Bounding an observable with 2-RDM conditions: 6 electrons in 5 orbitals of allyl chloride with its C3–Cl bond stretched to 2.35 Å

Allyl chloride (C₃H₅Cl, SMILES C=CCCl, with its heavy atoms numbered from the left), with its C3–Cl bond stretched from 1.80 to 2.35 Å. Bond lengths in Å: C1–C2 1.32. We keep 6 electrons in 5 localized RHF/6-31G* orbitals, and freeze the other 34. Filled in the mean field: 1 = π(C1–C2), 2 = p(Cl), 3 = σ(C3–Cl). Empty: 4 = σ*(C3–Cl), 5 = π*(C1–C2).

H = Σ h_pq E_pq + ½ Σ (pq|rs)(E_pq E_rs − δ_qr E_ps), where E_pq = a_p†a_q + b_p†b_q, and a and b annihilate up and down electrons. Our bounds are for this finite model, defined by these rounded integrals, with h_pq = h_qp, (pq|rs) = (qp|rs) = (rs|pq) and all others zero. Repulsion integrals under 3 were replaced by their mean field. All energies are in millihartree.
h11 = −1555, h22 = −2012, h33 = −2111, h44 = −1628, h55 = −1224, h12 = 7, h13 = −62, h14 = −51, h15 = 108, h23 = 12, h25 = 7, h34 = 152, h35 = −56, h45 = 76
(11|11) = 444, (11|22) = 151, (11|33) = 194, (11|44) = 247, (11|55) = 457, (22|22) = 519, (22|33) = 404, (22|44) = 302, (22|55) = 149, (33|33) = 468, (33|44) = 401, (33|55) = 189, (44|44) = 495, (44|55) = 237, (55|55) = 500
(13|13) = 7, (14|14) = 20, (15|15) = 130, (23|23) = 24, (24|24) = 10, (34|34) = 115, (35|35) = 7, (45|45) = 9
(11|13) = −12, (11|14) = −39, (11|15) = −12, (11|23) = −6, (11|25) = 4, (11|34) = 46, (11|35) = −22, (11|45) = 19, (22|13) = 4, (22|14) = 19, (22|15) = −19, (22|25) = −7, (22|34) = −103, (22|35) = 29, (22|45) = −13, (33|13) = 18, (33|14) = 34, (33|15) = −27, (33|25) = −4, (33|34) = −42, (33|35) = 28, (33|45) = −7, (44|13) = 32, (44|14) = 50, (44|15) = −44, (44|34) = 76, (44|35) = 16, (44|45) = 9, (55|13) = −16, (55|14) = −45, (55|15) = 4, (55|23) = −6, (55|25) = 4, (55|34) = 41, (55|35) = −27, (55|45) = 18
(13|14) = 10, (13|15) = −14, (13|34) = 15, (13|35) = 3, (14|34) = 15, (14|35) = 6, (14|45) = −3, (15|34) = −9, (15|35) = −13, (15|45) = −27, (23|24) = −14, (25|34) = 3, (34|35) = −12, (34|45) = 13

We want two-sided bounds on A = E42, the one-electron density matrix element between p(Cl) and σ*(C3–Cl), in the lowest singlet. Which conditions matter for it? The variational 2-RDM (two-electron reduced density matrix) lower bound, or bootstrap, is a semidefinite program. Its unknowns are the one- and two-body moments (expectation values), and it minimizes ⟨H⟩ under conditions that the true state meets. The moments that it finds, the minimizer, need not be those of any state. They can be taken real, and averaged over spin rotations. We start with the sum rules ⟨N⟩ = 6, ⟨E_pq N⟩ = 6⟨E_pq⟩ and ⟨S²⟩ = 0, and with ⟨O†O⟩ ≥ 0 for every O that removes two electrons (the P condition), adds two (Q) or moves one (G). To bound A, we minimize ⟨A⟩ or ⟨−A⟩ instead, with the ceiling ⟨H⟩ ≤ −7037.43, which is just above the energy of the trial state. At each step we try further conditions, going on to larger ones, up to a limit, if none gains much. We shortlist them by their results, and from that list keep the cheapest that narrows the range at least half as much as the best. Tables also give the gain in the energy bound.

For orbital 1, say, α1 = a1†a1, β1 = b1†b1, α1′ = 1 − α1, n1 = E11, m1 = 2 − n1, and z1 projects on zero occupation. A configuration lists the number of electrons in each orbital. We compare with a trial state, here the lowest singlet eigenvector, at −7037.437. Its main configurations, with their weights rounded down, are 22200 93.0%, 02202 3.3%, 22020 2.3%, 22110 0.40%, 22011 0.17%, 12102 0.17%. Numbers are computed in floating point unless they are called proved. Proved bounds are rounded outwards. Unproved energies and gains can be off by 1 in their last digit, as we round them so that they add up. Working uses the printed numbers, an expectation value given without working uses the unrounded moments, and a 0 may be a small number rounded.

The trial state has ⟨A⟩ = −0.0026. Adding λA to H, made Hermitian, would change its energy by λ⟨A⟩ − ½χλ² to second order, with χ = 4.64 per hartree. So actual states with a small extra energy g can shift ⟨A⟩ by about √(2χg). P, Q and G bound the energy by −7038.538, which is g = 1.108 below the ceiling, and that suggests a range of ±0.1014. Diagonalizing H + λA for all λ shows that actual singlet states within that g shift it by −0.1011 and +0.1012 at most.

Step 1. The range is −0.1034 to 0.0989, a width of 0.2023. We always look at the end that is further from the trial state's value. Here that is the upper end, the minimizer of ⟨−A⟩. We show a few of the moments, rounded, in units of 10⁻⁴. We mostly pick ones that differ a lot from the trial state's, or that A or a test below depends on.
moment | meaning | trial state | minimizer
z1 | π(C1–C2) empty | 352 | 362
m1n4 | holes in π(C1–C2) times electrons in σ*(C3–Cl) | 85 | 299
n4n5 | electrons in σ*(C3–Cl) times electrons in π*(C1–C2) | 76 | 282
E42 | an electron from p(Cl) to σ*(C3–Cl) | −26 | 989
E41² | a pair from π(C1–C2) to σ*(C3–Cl) | −236 | −765
E31E54 | electrons from π(C1–C2) to σ(C3–Cl) and from σ*(C3–Cl) to π*(C1–C2) | −143 | −223
E42E34 | electrons from p(Cl) to σ*(C3–Cl) and from σ*(C3–Cl) to σ(C3–Cl) | −3 | 139
Against the trial state, the minimizer changes the terms of H that move no electrons by +2.16. Among the others, it saves most on moving a pair from π(C1–C2) to σ*(C3–Cl) (−1.06), then two electrons from π(C1–C2) and σ(C3–Cl) to σ*(C3–Cl) and π*(C1–C2) (−0.98), then an electron from σ(C3–Cl) to σ*(C3–Cl) (−0.51).
With K = n4 + n5 electrons excited, ⟨K(K − 1)⟩/⟨K⟩ would be 1 for double excitations alone. It is 1.02 in the trial state and 1.28 in the minimizer, whose excitations come in larger bunches.

In the first two steps we search separately for broken equations ⟨[H, E_pq]⟩ = 0, and may reserve a numbered test for one of them, even if other kinds of test promise more. To find the other numbered tests, we scan thousands of simple inequalities at the minimizer, and pick a few that it breaks, favouring short ones with a large estimated gain.

(1) An eigenstate's energy doesn't change to first order when σ*(C3–Cl) is rotated into p(Cl), so ⟨[H, E24]⟩ = 0. We write out the commutator's largest terms, with the moments as plain numbers, and add the others last.
⟨[H, E24]⟩ = ⟨−262 E42 − 193 E42E43 − 193 E42E34 − 99 E52 − 91 E23E43 − 104 E32n4 + 96 E42m1 + …⟩ = −262(0.0989) − 193(−0.0231) − 193(0.0139) − 99(−0.0182) − 91(0.0169) − 104(−0.0131) + 96(0.0068) + 0.67 ≈ −21.19, which is impossible.

Erdahl's T2 condition is ⟨O†O + OO†⟩ ≥ 0 for any sum O of products of a creator followed by two annihilators. The three-body terms cancel.
(2) This tests the amplitude for moving two electrons from π(C1–C2) and σ*(C3–Cl) to σ(C3–Cl) and π*(C1–C2) with the T2 operators u = b1†a1a5, v = b3†a3a4 and w = b3†a1a4, writing (u,v) for ⟨u†v + vu†⟩.
(u,u) = ⟨α1β1′α5 + α1′β1α5′⟩ = ⟨α1′ − α1′β1′ − α1′α5 + β1′α5⟩ = 377 − 362 − 367 + 365 = 13
(v,v) = ⟨α3β3′α4 + α3′β3α4′⟩ = ⟨α3′ − α3′β3′ − α3′α4 + β3′α4⟩ = 313 − 272 − 296 + 273 = 18
(w,w) = ⟨α1β3′α4 + α1′β3α4′⟩ = ⟨α1′ − α1′β3′ − α1′α4 + β3′α4⟩ = 377 − 75 − 76 + 273 = 499
(u,v) = 0
(u,w) = ⟨−a5†b3†b1a4⟩ = 105
(v,w) = ⟨−a3†a1 + a3†a1β3′ + a3†a1α4⟩ = −53 + (−6) + (−4) = −63
For O = 4u − 2v − w, (O,O) = 16(13) + 4(18) + 499 − 16(0) − 8(105) + 4(−63) = −313, which is impossible. The trial state gives 184.

T1 is like T2, but for products of three annihilators. Braces limit O to some orbitals. Three sets in braces give the orbitals for each of O's three factors. Doublet or quartet limits O to that spin. We can ask that a few orbitals have a positive reduced density matrix, with only the electron numbers and spins that the other orbitals can complete. Its higher moments are new unknowns, shared with any other condition on those orbitals. The Brillouin conditions are ⟨[H, E_pq]⟩ = 0, which holds in any eigenstate.
A condition's cost is its number of Lagrange multipliers: one for an equation or inequality, and r(r + 1)/2 for each spin block with r rows, which makes 1000 for P, Q and G.
To search for good orbitals for a type of condition, we estimate the gains of many choices for the end that we look at, solve with up to three of the most promising, and list the best for that end. Other candidates may just take the orbitals of a numbered test. In all we solve with 14 conditions, and list 8.
condition | cost | energy gain | least ⟨A⟩ | greatest ⟨A⟩ | width
(1) alone | 1 | 0.000 | −0.0574 | 0.0530 | 0.1104
(2) with any coefficients | 6 | 0.266 | −0.0925 | 0.0870 | 0.1795
Brillouin conditions | 10 | 0.000 | −0.0064 | 0.0020 | 0.0084
quartet T1 on {1,2,3,4} | 10 | 0.000 | −0.1034 | 0.0989 | 0.2023
density matrix of {1,3} | 15 | 0.001 | −0.1033 | 0.0989 | 0.2022
T2 on {1,3}†{1}{4,5} | 46 | 0.094 | −0.0993 | 0.0943 | 0.1936
(2) for every choice of orbitals | 120 | 0.201 | −0.0951 | 0.0895 | 0.1846
T1 on {1,4}{1,4,5}{3,4,5} | 146 | 0.913 | −0.0490 | 0.0424 | 0.0914
The Brillouin conditions close 0% of the energy gap, but 96% of the range. We keep the Brillouin conditions.

Step 2. We look at the upper end, the minimizer of ⟨−A⟩.
moment | meaning | trial state | minimizer
m1n4 | holes in π(C1–C2) times electrons in σ*(C3–Cl) | 85 | 360
m1n5 | holes in π(C1–C2) times electrons in π*(C1–C2) | 1445 | 1468
n4n5 | electrons in σ*(C3–Cl) times electrons in π*(C1–C2) | 76 | 334
E42 | an electron from p(Cl) to σ*(C3–Cl) | −26 | 20
E41² | a pair from π(C1–C2) to σ*(C3–Cl) | −236 | −807
⟨K(K − 1)⟩/⟨K⟩ is 1.40, against 1.02 in the trial state.

(3) This tests the amplitude for moving an electron from σ*(C3–Cl) to π*(C1–C2) with the T1 operators u = a1a5b5, v = b1a4a5 and w = a1a4b4.
(u,u) = ⟨α1α5β5 + α1′α5′β5′⟩ = ⟨α1′ − α1′α5 − α1′β5 + α5β5⟩ = 378 − 369 − 365 + 370 = 14
(v,v) = ⟨β1α4α5 + β1′α4′α5′⟩ = ⟨β1′ − β1′α4 − β1′α5 + α4α5⟩ = 378 − 89 − 365 + 83 = 7
(w,w) = ⟨α1α4β4 + α1′α4′β4′⟩ = ⟨α1′ − α1′α4 − α1′β4 + α4β4⟩ = 378 − 91 − 89 + 281 = 479
(u,v) = ⟨a1†b5†b1a4⟩ = −15
(u,w) = ⟨a5†b5†b4a4⟩ = 75
(v,w) = ⟨−a5†b1†b4a1⟩ = 15
For O = 6u + 6v − w, (O,O) = 36(14) + 36(7) + 479 + 72(−15) − 12(75) − 12(15) = −925, which is impossible. The trial state gives 472.

The stability condition is ⟨[O†, [H, O]]⟩ ≥ 0 for every combination O of the E_pq, which keeps N and S and so can't lower the energy.
We solve with 14 conditions, and list 6.
condition | cost | energy gain | least ⟨A⟩ | greatest ⟨A⟩ | width
T1 on {1,4,5} | 37 | 0.342 | −0.0059 | 0.0008 | 0.0067
quartet T2 on {1,4,5} | 45 | 0.322 | −0.0061 | 0.0012 | 0.0073
T2 on {1,5}†{1}{3,4} | 46 | 0.218 | −0.0062 | 0.0016 | 0.0078
density matrix of {1,4,5} | 91 | 0.617 | −0.0053 | −0.0001 | 0.0052
T1 on {1,3,4,5} | 220 | 0.972 | −0.0041 | −0.0010 | 0.0031
stability condition | 325 | 0.000 | −0.0064 | 0.0020 | 0.0084
We keep the density matrix of {1,4,5}.

Step 3. We look at the lower end, the minimizer of ⟨A⟩.
moment | meaning | trial state | minimizer
n4 | electrons in σ*(C3–Cl) | 598 | 664
z3 | σ(C3–Cl) empty | 268 | 293
n4n5 | electrons in σ*(C3–Cl) times electrons in π*(C1–C2) | 76 | 159
E42 | an electron from p(Cl) to σ*(C3–Cl) | −26 | −53
E43² | a pair from σ(C3–Cl) to σ*(C3–Cl) | −3095 | −3170

(4) This tests the amplitude for moving two electrons from π(C1–C2) and σ*(C3–Cl) to σ(C3–Cl) and π*(C1–C2) with the T2 operators u = b3†a3a4, v = b1†a3a5 and w = b3†a1a4.
(u,u) = ⟨α3β3′α4 + α3′β3α4′⟩ = ⟨α3′ − α3′β3′ − α3′α4 + β3′α4⟩ = 337 − 293 − 309 + 286 = 21
(v,v) = ⟨β1′α3α5 + β1α3′α5′⟩ = ⟨α3′ − β1′α3′ + β1′α5 − α3′α5⟩ = 337 − 38 + 375 − 57 = 617
(w,w) = ⟨α1β3′α4 + α1′β3α4′⟩ = ⟨α1′ − α1′β3′ − α1′α4 + β3′α4⟩ = 391 − 38 − 46 + 286 = 593
(u,v) = ⟨−a5†b3†b1a4⟩ = 106
(u,w) = ⟨−a3†a1 + a3†a1β3′ + a3†a1α4⟩ = −72 + (−2) + 0 = −74
(v,w) = 0
For O = 7u − v + w, (O,O) = 49(21) + 617 + 593 − 14(106) + 14(−74) − 2(0) = −281, which is impossible. The trial state gives 89.

We solve with 10 conditions, and list 5.
condition | cost | energy gain | least ⟨A⟩ | greatest ⟨A⟩ | width
(4) with any coefficients | 6 | 0.146 | −0.0049 | −0.0004 | 0.0045
density matrix of {1,3,5} | 91 | 0.190 | −0.0048 | −0.0006 | 0.0042
(4) for every choice of orbitals | 120 | 0.107 | −0.0049 | −0.0002 | 0.0047
T1 on {1,3,4,5} | 220 | 0.367 | −0.0040 | −0.0011 | 0.0029
quartet T2 on {1,2,3,5}†{1,4,5}{3,4,5} | 300 | 0.383 | −0.0038 | −0.0013 | 0.0025
We keep T1 on {1,3,4,5}.

T2′ extends T2 by letting each of its two squares add its own single annihilators, on any of the same orbitals, to O.
For comparison, we add whole conditions to P, Q and G in place of ours.
condition | cost | energy gap | width | width with the Brillouin conditions too
all of T1 | 875 | 0.048 | 0.0450 | 0.0014
all of T2′ | 10455 | 0.000 | 0.0164 | 0.0005

For the conditions that we kept, the Lagrange multipliers write A and −A as constants plus terms with nonnegative expectation values (sum-of-squares certificates, too long to print). Rounding them and the trial state, checking in exact arithmetic and rounding the result outwards proves −0.0040 ≤ ⟨A⟩ ≤ −0.0010.